Bound states of a waveguide link with two leads

· ↑ · A · · ·
· B C D E · ·
· · F G H · ↑
I J K L M N O
· P · · Q R ·

The lettered columns are 2, 2, 1, 2, 2, 1 and 2 wide, and the rows, from the top, 1, 1, 1, 2 and 1 high. Each arrow continues its row or column to infinity. With hard walls, bound the eigenvalues λₙ of −∇² below the continuum.

Bounds are rounded outwards (lower ones down, upper ones up). Gaps and binding energies come from the printed numbers.

The leads are 2 wide, so the continuum's edge is π²/4 = 2.467401. Cutting off the leads and separating these pieces, with Neumann conditions on all sides that aren't entirely wall, can only lower any level that lies below the edge:

piece | size | hard on | levels/π²
A | 2×1 | left, right, top | too high: (1/2)² + (1/2)² = 1/2
B | 2×1 | left, bottom | too high: (1/4)² + (1/2)² = 5/16
CDFGKL | 3×4 | bottom | 0 + (1/8)² = 1/64; (1/3)² + (1/8)² = 73/576; 0 + (3/8)² = 9/64; too high: (1/3)² + (3/8)² = 145/576
EHMQ | 2×5 | bottom, top | 0 + (1/5)² = 1/25; 0 + (2/5)² = 4/25; too high: (1/2)² + (1/5)² = 29/100
I | 2×2 | left, bottom, top | too high: (1/4)² + (1/2)² = 5/16
JP | 2×3 | bottom, top | 0 + (1/3)² = 1/9; too high: (1/2)² + (1/3)² = 13/36
NO | 3×2 | right | (1/6)² + 0 = 1/36; too high: (1/2)² + 0 = 1/4
R | 1×1 | right, bottom | too high: (1/2)² + (1/2)² = 1/2

With seven values below 1/4, at most seven levels lie there. Hard walls around CDEFGHKLM (5×4, with 41/400 and 89/400) prove at least two.

Cut each lead off. A hard wall at the cut raises the levels. A Robin wall with the coefficient κ = √(t − ε), where t is that lead's threshold, can only lower any level that lies below the energy ε. With ε at the edge, finite elements (Lehmann–Goerisch from below, Ritz from above) bracket the count:

lead kept, in widths | Robin levels ≥ | hard levels ≤ | count | time
0 | 0.8358, 1.506, 1.981, 2.167, 2.456, 2.755 | 0.8377, 1.550, 2.022, 2.431, 2.557 | 4 to 5 | 0.3 s
1/2 | 0.8368, 1.530, 2.007, 2.259, 2.457, 2.713 | 0.8371, 1.536, 2.015, 2.380, 2.486 | 4 to 5 | 0.4 s
3/2 | 0.8369, 1.533, 2.010, 2.297, 2.458, 2.608 | 0.8370, 1.534, 2.012, 2.321, 2.466, 2.758 | 5 | 0.4 s

Putting ε at each level gives the lower bounds below, and trial tails that decay at the rate κ give the upper ones. Binding is the edge minus the upper bound.

n | κ | lower | upper | binding/edge | gap/binding
1 | 1.276 | 0.836936 | 0.836944 | 66.1% | 0.00049%
2 | 0.9664 | 1.53318 | 1.53322 | 37.9% | 0.0043%
3 | 0.6754 | 2.01093 | 2.01102 | 18.5% | 0.020%
4 | 0.399 | 2.30803 | 2.30809 | 6.46% | 0.038%
5 | 0.08627 | 2.459897 | 2.459936 | 0.30% | 0.52%

So exactly five levels lie below the edge. The maps give the trial probabilities in percent (uncertified), with the sign of ψ, or ± where both signs matter.

n = 1, with under 1% in the leads:
 ·  ·  ·  1  ·  ·  ·
 · <1  1  8  2  ·  ·
 ·  ·  2 22 11  ·  ·
<1 <1  3 26 22  1 <1
 · <1  ·  ·  1 <1  ·

n = 2, with under 1% in the leads:
  ·   ·   ·  −1   ·   ·   ·
  ·  <1  −1  −5  <1   ·   ·
  ·   ·  −3 −10  +2   ·   ·
 <1  −2  −6  ±8 +39 +13  +4
  ·  <1   ·   ·  +5  +1   ·

n = 3, with 1% in the leads:
  ·   ·   ·  <1   ·   ·   ·
  ·  <1  <1  −5  −2   ·   ·
  ·   ·  +1  ±4  −5   ·   ·
 +5 +41 +15  ±6  ±4  +3  +3
  ·  +4   ·   ·  +1  <1   ·

n = 4, with 20% in the leads (rounding makes the sum 101%):
  ·   ·   ·  +1   ·   ·   ·
  ·  <1  +1  +5  −1   ·   ·
  ·   ·  +2  +5  −4   ·   ·
 −2  −8  ±1  ±3  ±7  +9 +31
  ·  −1   ·   ·  <1  <1   ·

n = 5, with 11% in the leads:
  ·   ·   ·  +1   ·   ·   ·
  ·  <1  <1  +8  +6   ·   ·
  ·   ·  −1  ±4  +9   ·   ·
 +7 +21  −4 −19  ±4  <1  +2
  ·  +2   ·   ·  −1  <1   ·